Chiral Rabi model with a cross-Kerr term: bounds on ⟨σz⟩

A doublet (σz = ±1, σ₊ = σ₋† = |↑⟩⟨↓|) couples to untruncated oscillators a and b. In units of a's quantum,
H = a†a + b†b + 2.5σz + 0.25a†a b†b + 0.8(aσ₊ + a†σ₋) + 0.8(b†σ₊ + bσ₋).
Enclose ⟨σz⟩ in the lowest of the states that H connects to |0,0,↓⟩ (no quanta in a, none in b).

Bounds are rounded outwards (lower ones down, upper ones up), and pivots are rounded down. Widths come from the printed numbers.

aσ₊ annihilates |0,0,↓⟩, and b†σ₊ and a†σ₋ alternately generate |0,0,↓⟩, |0,1,↑⟩, |1,1,↓⟩, |1,2,↑⟩, |2,2,↓⟩, …. In this chain d(n) = ⟨n|H|n⟩ and β(n) = ⟨n−1|H|n⟩², counting sites from 0.
|j,j,↓⟩: d(2j) = j + j − 2.5 + 0.25j² = 0.25j² + 2j − 2.5, β(2j) = 0.64j.
|j,j+1,↑⟩: d(2j+1) = j + (j+1) + 2.5 + 0.25j(j+1) = 0.25j² + 2.25j + 3.5, β(2j+1) = 0.64(j+1).
Thus d = −2.5, 3.5, −0.25, 6, 2.5, 9, 5.75, 12.5, … and β = 0, 0.64, 0.64, 1.28, 1.28, 1.92, 1.92, 2.56, ….

The lowest state is a trial state for H + εσz, whose lowest level therefore obeys E(ε) ≤ E(0) + ε⟨σz⟩. So E(0) is needed from above, and E(±ε) from below. The state ψ = (100, −14, 5, −1) has Σψ² = 10222 and Σdψ² = −25000 + 686 − 6.25 + 6 = −24314.25, and the links subtract 2(1400√0.64 + 70√0.64 + 5√1.28) ≥ 2363.3, so ⟨H⟩ ≤ (−24314.25 − 2363.3)/10222 ≤ −2.6098. Its own value of σz, (−10000 + 196 − 25 + 1)/10222 ≈ −0.961, is no bound.

For ε = 0.05, d(2j) = 0.25j² + 2j − 2.55 and d(2j+1) = 0.25j² + 2.25j + 3.55. For any weight q > 0, a link can lower the energy by at most qψ(n)² + (β/q)ψ(n−1)², by a completed square. So H ≥ diag R, with R(n) = d(n) − q(n) − β(n+1)/q(n+1) and q(0) = 0. The weights q(2j) = 2j and q(2j+1) = 2(j+1) give
R(2j) = 0.25j² + 2j − 2.55 − 2j − 0.32 = 0.25j² − 2.87,
R(2j+1) = 0.25j² + 2.25j + 3.55 − 2(j+1) − 0.32 = 0.25j² + 0.25j + 1.23.
Beyond site 3, R(n) ≥ R(4) = −1.87 ≥ x = −2.6583, so there the pivots of H − x, eliminated inwards by p(n) = d(n) − x − β(n+1)/p(n+1), are at least q(n). From q(4) = 4, rounding down:
p(3): 8.7083 − 1.28/4 → 8.3883
p(2): 2.3583 − 1.28/8.3883 → 2.2057
p(1): 6.2083 − 0.64/2.2057 → 5.9181
p(0): 0.1083 − 0.64/5.9181 → 0.0001
All are positive, so E(0.05) ≥ −2.6583.

For ε = −0.05, d(2j) = 0.25j² + 2j − 2.45 and d(2j+1) = 0.25j² + 2.25j + 3.45. The same q gives R(2j) = 0.25j² − 2.77 and R(2j+1) = 0.25j² + 0.25j + 1.13. Beyond site 3, R(n) ≥ R(4) = −1.77 ≥ x = −2.562, and from q(4) = 4:
p(3): 8.512 − 1.28/4 → 8.192
p(2): 2.362 − 1.28/8.192 → 2.2057
p(1): 6.012 − 0.64/2.2057 → 5.7218
p(0): 0.112 − 0.64/5.7218 → 0.0001
So E(−0.05) ≥ −2.562.

Hence ⟨σz⟩ ≥ (−2.6583 + 2.6098)/0.05 = −0.97 and ⟨σz⟩ ≤ (−2.6098 + 2.562)/0.05 = −0.956. With more digits in the energies:
last site kept | ε | lower | upper | width/range of σz
1 | ±0.1 | −1.03 | −0.90 | 0.065
1 | ±0.01 | −1.54 | −0.39 | 0.58
1 | ±0.001 | −6.7 | 4.8 | 5.8
3 | ±0.1 | −0.9643 | −0.9615 | 0.0014
3 | ±0.01 | −0.9645 | −0.9613 | 0.0016
3 | ±0.001 | −0.977 | −0.948 | 0.015
6 | ±0.1 | −0.9642 | −0.9616 | 0.0013
6 | ±0.01 | −0.96304 | −0.96279 | 1.3e-4
6 | ±0.001 | −0.962927 | −0.962901 | 1.3e-5

The curvature −E″(0) ≈ 0.025 adds about 0.025|ε| to the width at small ε, while errors in the energies are divided by |ε|. From the row with last site 6 and ε = ±0.001, −0.962927 ≤ ⟨σz⟩ ≤ −0.962901.